A donor in a prolate valley and a magnetic field

The masses along x, y and z are 1, 1 and 2. In effective atomic units H = ½(p_x + A_x)² + ½(p_y + A_y)² + 0.25p_z² − 1/r, with A = 1.5(−y, x, 0) for a field B = 3. Enclose E, the lowest level with L_z = m = −2 and odd parity under z → −z, in the 3D continuum.

Bounds are rounded outwards (lower ones down, upper ones up), and each ε up to which W ≥ 0 is proved is rounded down. Gaps and percentages come from the printed numbers.

Without the attraction the spectrum starts at E₀ = 1.5, the lowest Landau level.

Lowering every inverse mass to 0.5 and dropping the harmonic term leaves a Coulomb level with n = 4, so E ≥ −1/(2·0.5·4²) − 3 ≥ −3.0625. The kinetic energy contains 0.25(p_x² + p_y² + p_z²) and 0.25(p_x² + p_y²). Each can take part of the charge, as a Coulomb problem in 3 and 2 dimensions with n ≥ 4 and 5/2. Shares in the ratio 8 : 3.125 give E ≥ −1/22.25 − 3 ≥ −3.0450. From above, the trial function r³ e^(−λr) with nℓ = 4f has ⟨H⟩ = (5/12)λ² − 0.25λ − 3 + 16.875/λ², and λ = 2.6 gives E ≤ 1.6630.

To prove E ≥ ε, show that H − ε has no negative eigenvalue. For a share t of the kinetic energy, write H − ε = [t(p² + λ²)/2 − 1/r] + W. The bracket is diagonal in the Sturmians, which are Coulomb functions with the common exponent λ and ⟨1/r⟩ = 1. Its entries are tλn − 1, with n = radial nodes + ℓ + 1, so only the first few are negative. W is a sum of squares ‖Xψ‖². Projecting each Xψ on a few Sturmians can only lower it, and leaves a finite matrix (Bazley–Fox).

Take t = 0.5, λ = 0.27 and ε = −0.7683, so that W = 0.25|p_x − ip_y − 1.5i(x − iy)|² + 0.5625(x² + y²) + 0.000075 in this sector, where |X|² means X†X. Drop the last term, which is positive. Let c₁ to c₈ be ψ's coefficients on (nℓ) = 4f, 5f, 6f, 6h, 7f, 7h, 8f, 8h. The bracket is nonnegative on all others, and on these it gives
  −0.46c₁² − 0.325c₂² − 0.19c₃² − 0.19c₄² − 0.055c₅² − 0.055c₆² + 0.08c₇² + 0.08c₈².
Projected on n ≤ 6, the term in |p_x − ip_y − 1.5i(x − iy)|² adds
  1681.52(c₁ − 1.07453c₂ + 0.511494c₃ − 0.456060c₄ − 0.0949047c₅ + 0.132122c₆ + 5.45619e-4 c₇ − 5.93150e-4 c₈)²
  + 2303.68(c₂ − 1.42898c₃ + 0.230569c₄ + 0.785694c₅ − 0.506664c₆ − 0.157513c₇ + 0.171235c₈)².
The term in x² + y² adds
  1714.68(c₁ − (3√2/4)c₂ + (1/2)c₃ − (√5/5)c₄ − (√30/60)c₅ + (√15/30)c₆)²
  + 2357.68(c₂ − √2 c₃ + (4√10/55)c₄ + (√15/5)c₅ − (√30/11)c₆ − 0.155700c₇ + 0.169264c₈)²
  + 1224.77(c₃ − 1.35105c₅ + (2√330/75)c₇)²
  + 1402.92(c₄ − (41√3/90)c₆ + (√78/45)c₈)²
  + 377.229(c₅ − (2√11/11)c₇)²
  + 965.935(c₆ − (√26/13)c₈)².
The sum has the diagonal 3396, 8532, 11513, 2343, 5479, 3073, 539, 338. Eliminating c₈ down to c₁ gives the pivots 338, 493, 144, 522, 5.62, 254, 126, 9.43. With no negative pivots, E ≥ −0.7683.

Now every square is projected on n ≤ N + 1 and ℓ ≤ max ℓ + 1. The upper bound is Rayleigh–Ritz's on n ≤ N, with its own λ, and both are checked in interval arithmetic.
N | max ℓ | functions | λ | t | lower | upper | gap/binding | seconds, given λ
4 | 3 | 1 | 2.9 | 0.05 | 1.06 | 1.67 | 1.9 | 0.05
5 | 4 | 2 | 2.7 | 0.047 | 1.108 | 1.49 | 1.2 | 0.09
6 | 5 | 4 | 2.5 | 0.047 | 1.137 | 1.32 | 0.56 | 0.1
8 | 7 | 9 | 2.5 | 0.044 | 1.158 | 1.222 | 0.19 | 0.1
10 | 9 | 16 | 3 | 0.037 | 1.1662 | 1.193 | 0.081 | 0.1
13 | 12 | 30 | 3 | 0.036 | 1.1692 | 1.1784 | 0.028 | 0.1
17 | 16 | 56 | 3 | 0.036 | 1.17042 | 1.1721 | 0.0051 | 0.1
23 | 20 | 108 | 4 | 0.026 | 1.170575 | 1.17086 | 8.7e-4 | 0.2
31 | 24 | 198 | 5 | 0.019 | 1.1705926 | 1.170643 | 1.5e-4 | 0.2
43 | 30 | 378 | 6 | 0.014 | 1.17059508 | 1.1705987 | 1.1e-5 | 0.5
58 | 38 | 684 | 8 | 0.009 | 1.17059521 | 1.17059533 | 3.6e-7 | 2
The binding energy obeys 0.32940467 ≤ E₀ − E ≤ 0.32940479, and relative gaps use its lower end. The earlier lower bounds fall short of the best upper one by 1290% (heaviest mass), 1280% (split charge) and 589% (the worked projection).

At N = 31 and ε = 1.1705926, W = 0.4905|p_x − ip_y − 1.5i(x − iy)|² + 0.021375(x² + y²) + 0.2405p_z² + 0.0064074. Without the term in |p_x − ip_y − 1.5i(x − iy)|², the bound is 1.102; without x² + y², the bound is 1.128; without p_z², the bound is 0.82.

Keeping only the lowest angular momenta, at N = 31 and the same λ, with t searched afresh:
max ℓ | its weight in ψ at N = 58 (uncertified) | lower | upper
3 | 0.6112 | 1.074 | 1.43
5 | 0.2538 | 1.150 | 1.264
7 | 0.0899 | 1.1622 | 1.210
9 | 0.0302 | 1.1675 | 1.188
11 | 0.0100 | 1.1695 | 1.1781

At N = 31 and λ = 5, a small t leaves more Sturmians with tλn < 1, and a large t makes W ≥ 0 fail sooner:
t | 1/(tλ) | W ≥ 0 is proved up to ε = | lower
0.002 | 100 | 1.4660 | none found
0.005 | 40.0 | 1.4150 | none found
0.01 | 20.0 | 1.3300 | 1.1705930
0.019 | 10.5 | 1.1770 | 1.1705926
0.037 | 5.41 | 0.8710 | 0.870

The best Ritz function's moments (uncertified), with the first trial's in brackets, are ⟨1/r⟩ ≈ 0.462 (0.650), ⟨x² + y²⟩ ≈ 1.96 (2.22), ⟨z²⟩ ≈ 4.61 (1.11), ⟨p_x² + p_y²⟩ ≈ 4.60 (4.51) and ⟨p_z²⟩ ≈ 0.522 (2.25).

Other levels, bounded the same way:
sector | level | lower | upper | level − E ≥ | ≤
m = 0, even in z | 1 | 0.13077 | 0.13084 | −1.03983 | −1.03975
m = 0, odd in z | 1 | 1.01731 | 1.01732 | −0.15329 | −0.15327
m = −1, even in z | 1 | 0.71148 | 0.71153 | −0.45912 | −0.45906

The sector's lowest level of H + gp_z² is concave in g, and its slope is the mean ⟨p_z²⟩. So the chords between lower bounds at ±g and E ≤ 1.17059533 enclose that mean.
g | lower at g | lower at −g | mean ≥ | ≤
0.07 | 1.20270114 | 1.12775743 | 0.45 | 0.62
0.007 | 1.17419928 | 1.16688734 | 0.514 | 0.530
0.0008 | 1.17101225 | 1.17017680 | 0.5211 | 0.5232